Counting the bound states of a Coulomb potential with delayed screening

In the continuum in three dimensions, H = −½∇² + V(r) in atomic units, with V(r) = −(1/r + 0.02)e^(−0.02r). For E = 0, −0.006 and −0.02, limit the number N(ℓ) of levels below E with angular momentum ℓ, and the total Σ(2ℓ + 1)N(ℓ).

Limits and their constants are rounded outwards to the digits shown (lower ones down, upper ones up), before being turned into whole counts. The tables' limits and the percentages come from the printed numbers.

In t = ln r, N(ℓ) counts the levels of −d²/dt² − q below −λ², where λ = ℓ + ½ and q = r²(E − V)/0.5. At E = 0, q = r(2 + 0.04r)e^(−0.02r), which peaks at r ≈ 81. As q ≤ 84 ≤ 9.5², only ℓ ≤ 8 can count (Hardy). Each nodal interval needs its own share of ∫q₊^p dt, where q₊ = max(q, 0) (Bargmann for p = 1, otherwise Glaser–Martin–Grosse–Thirring):
∫q₊ dt = 200, times 1/2, gives N ≤ 100.0/λ
∫q₊² dt = 11250, times 3/16, gives N ≤ 2110/λ³
∫q₊⁴ dt = 873046875/16 ≈ 5.4565×10⁷, times 945/8192, gives N ≤ 6295000/λ⁷
∫√q₊ dt ≈ 33.953, times 2/π, gives N ≤ 21.62, as V is monotonic (Calogero–Cohn)
Solvable wells in t, with y ∝ r^b, give both limits. Morse's c + A(2y − y²) has ⌈(√A − √(λ² − c))/|b| − ½⌉ levels. Pöschl and Teller's c + Ay/(1 + y)² has ⌈(√(A + b²/4) − 2√(λ² − c))/b − ½⌉ levels. A negative count means none. Interval arithmetic proves:
(a) Aimed at ℓ = 6, y = √(r/81) allows q ≥ −108.61 + 190(2y − y²), so N ≥ ⌈27.068 − 2√(λ² + 108.61)⌉.
(b) Aimed at ℓ = 0, y = r/81 allows q ≥ −0.06 + 83(2y − y²), so N ≥ ⌈8.610 − √(λ² + 0.06)⌉.
(c) Aimed at ℓ = 6, y = (r/75)² allows q ≤ 22.55 + 256y/(1 + y)², so N ≤ ⌈7.516 − √(λ² − 22.55)⌉ for λ² > 22.55.
(d) Aimed at ℓ = 0, y = (r/63)^(5/4) allows q ≤ 0.18 + 352y/(1 + y)², so N ≤ ⌈14.518 − 8√(λ² − 0.18)/5⌉.
The table has the three integral limits that depend on λ, which are to be rounded down, and the lettered ones, which are to be rounded up. Then come the range that all the limits prove, Calogero and Cohn's included, and the true N from a validated node count.
ℓ | p=1 | p=2 | p=4 | (a) | (b) | (c) | (d) | proved | N
0 | 200 | 16900 | 806000000 | 6.20 | 8.05 | none | 14.10 | 9–15 | 10
1 | 66.7 | 626 | 369000 | 6.009 | 7.09 | none | 12.22 | 8–13 | 9
2 | 40.0 | 136 | 10400 | 5.63 | 6.09 | none | 10.58 | 7–11 | 8
3 | 28.6 | 49.3 | 979 | 5.08 | 5.10 | none | 8.96 | 6–9 | 7
4 | 22.3 | 23.2 | 169 | 4.36 | 4.10 | none | 7.36 | 5–8 | 6
5 | 18.2 | 12.7 | 41.4 | 3.50 | 3.10 | 4.75 | 5.75 | 4–5 | 4
6 | 15.4 | 7.69 | 12.9 | 2.50 | 2.10 | 3.08 | 4.15 | 3–4 | 3
7 | 13.4 | 5.01 | 4.72 | 1.38 | 1.10 | 1.72 | 2.54 | 2 | 2
8 | 11.8 | 3.44 | 1.97 | 0.17 | 0.10 | 0.47 | 0.94 | 1 | 1
The total, 310, is bracketed by 9 + 24 + 35 + 42 + 45 + 44 + 39 + 30 + 17 = 285 and 15 + 39 + 55 + 63 + 72 + 55 + 52 + 30 + 17 = 398. For ℓ ≤ 8, Bargmann alone allows 1767, and all the integrals 825. Numerically, as λ rises from ½, N drops at λ ≈ 1.191, 2.041, 2.886, 3.730, 4.572, 5.412, 6.251, 7.088, 7.923 and 8.756. These have Σλ ≈ 49.850 and Σλ³ ≈ 2109.2, which are 50% and 99.96% of their Lieb–Thirring limits, 100.0 and 2110.

At E = −0.006, q = (2r + 0.04r²)e^(−0.02r) − 0.012r², which peaks at r ≈ 41 and vanishes at 83.6. As q ≤ 45.57 ≤ 7.5², only ℓ ≤ 6 can count. The integrals are about 89.08004, 2701.4, 3845800 and 20.8134, so N ≤ 44.55/λ, 506.6/λ³, 443700/λ⁷ and 13.26.
(a) Aimed at ℓ = 0, y = r/41 allows q ≥ −0.05 + 42(2y − y²), so N ≥ ⌈5.980 − √(λ² + 0.05)⌉.
(b) Aimed at ℓ = 4, y = (r/35)^(5/2) allows q ≤ 12.6 + 152y/(1 + y)², so N ≤ ⌈4.457 − 4√(λ² − 12.6)/5⌉ for λ² > 12.6.
(c) Aimed at ℓ = 0, y = (r/41)^(3/4) allows q ≤ 46(2y − y²), so N ≤ ⌈8.544 − 4λ/3⌉.
ℓ | p=1 | p=2 | p=4 | (a) | (b) | (c) | proved | N
0 | 89.1 | 4060 | 56800000 | 5.43 | none | 7.88 | 6–8 | 6
1 | 29.7 | 151 | 26000 | 4.46 | none | 6.55 | 5–7 | 5
2 | 17.9 | 32.5 | 727 | 3.47 | none | 5.22 | 4–6 | 4
3 | 12.8 | 11.9 | 68.97 | 2.47 | none | 3.88 | 3–4 | 3
4 | 9.90 | 5.56 | 11.9 | 1.47 | 2.25 | 2.55 | 2–3 | 2
5 | 8.10 | 3.05 | 2.92 | 0.47 | 1.10 | 1.22 | 1–2 | 1
6 | 6.86 | 1.85 | 0.91 | −0.53 | 0.11 | −0.12 | 0 | 0
The total, 91, is bracketed by 6 + 15 + 20 + 21 + 18 + 11 = 91 and 8 + 21 + 30 + 28 + 27 + 22 = 136.

At E = −0.02, q = (2r + 0.04r²)e^(−0.02r) − 0.04r², which peaks at r ≈ 21 and vanishes at 40.3. As q ≤ 21.56 ≤ 5.5², only ℓ ≤ 4 can count. The integrals are about 42.191, 603.95, 191970 and 14.348, so N ≤ 21.10/λ, 113.3/λ³, 22150/λ⁷ and 9.14.
(a) Aimed at ℓ = 3, y = r/21 allows q ≥ −4.58 + 26(2y − y²), so N ≥ ⌈4.599 − √(λ² + 4.58)⌉.
(b) Aimed at ℓ = 0, y = r/19 allows q ≥ 19(2y − y²), so N ≥ ⌈3.858 − λ⌉.
(c) Aimed at ℓ = 3, y = r/22 allows q ≤ 2.86 + 19(2y − y²), so N ≤ ⌈3.859 − √(λ² − 2.86)⌉ for λ² > 2.86.
(d) Aimed at ℓ = 0, y = r/26 allows q ≤ 26(2y − y²), so N ≤ ⌈4.600 − λ⌉.
ℓ | p=1 | p=2 | p=4 | (a) | (b) | (c) | (d) | proved | N
0 | 42.2 | 907 | 2840000 | 2.40 | 3.35 | none | 4.10 | 4–5 | 4
1 | 14.1 | 33.6 | 1300 | 1.98 | 2.35 | none | 3.10 | 3–4 | 3
2 | 8.44 | 7.26 | 36.3 | 1.30 | 1.35 | 2.02 | 2.10 | 2–3 | 2
3 | 6.03 | 2.65 | 3.45 | 0.49 | 0.35 | 0.80 | 1.10 | 1 | 1
4 | 4.69 | 1.25 | 0.60 | −0.39 | −0.65 | −0.31 | 0.10 | 0 | 0
The total, 30, is bracketed by 4 + 9 + 10 + 7 = 30 and 5 + 12 + 15 + 7 = 39.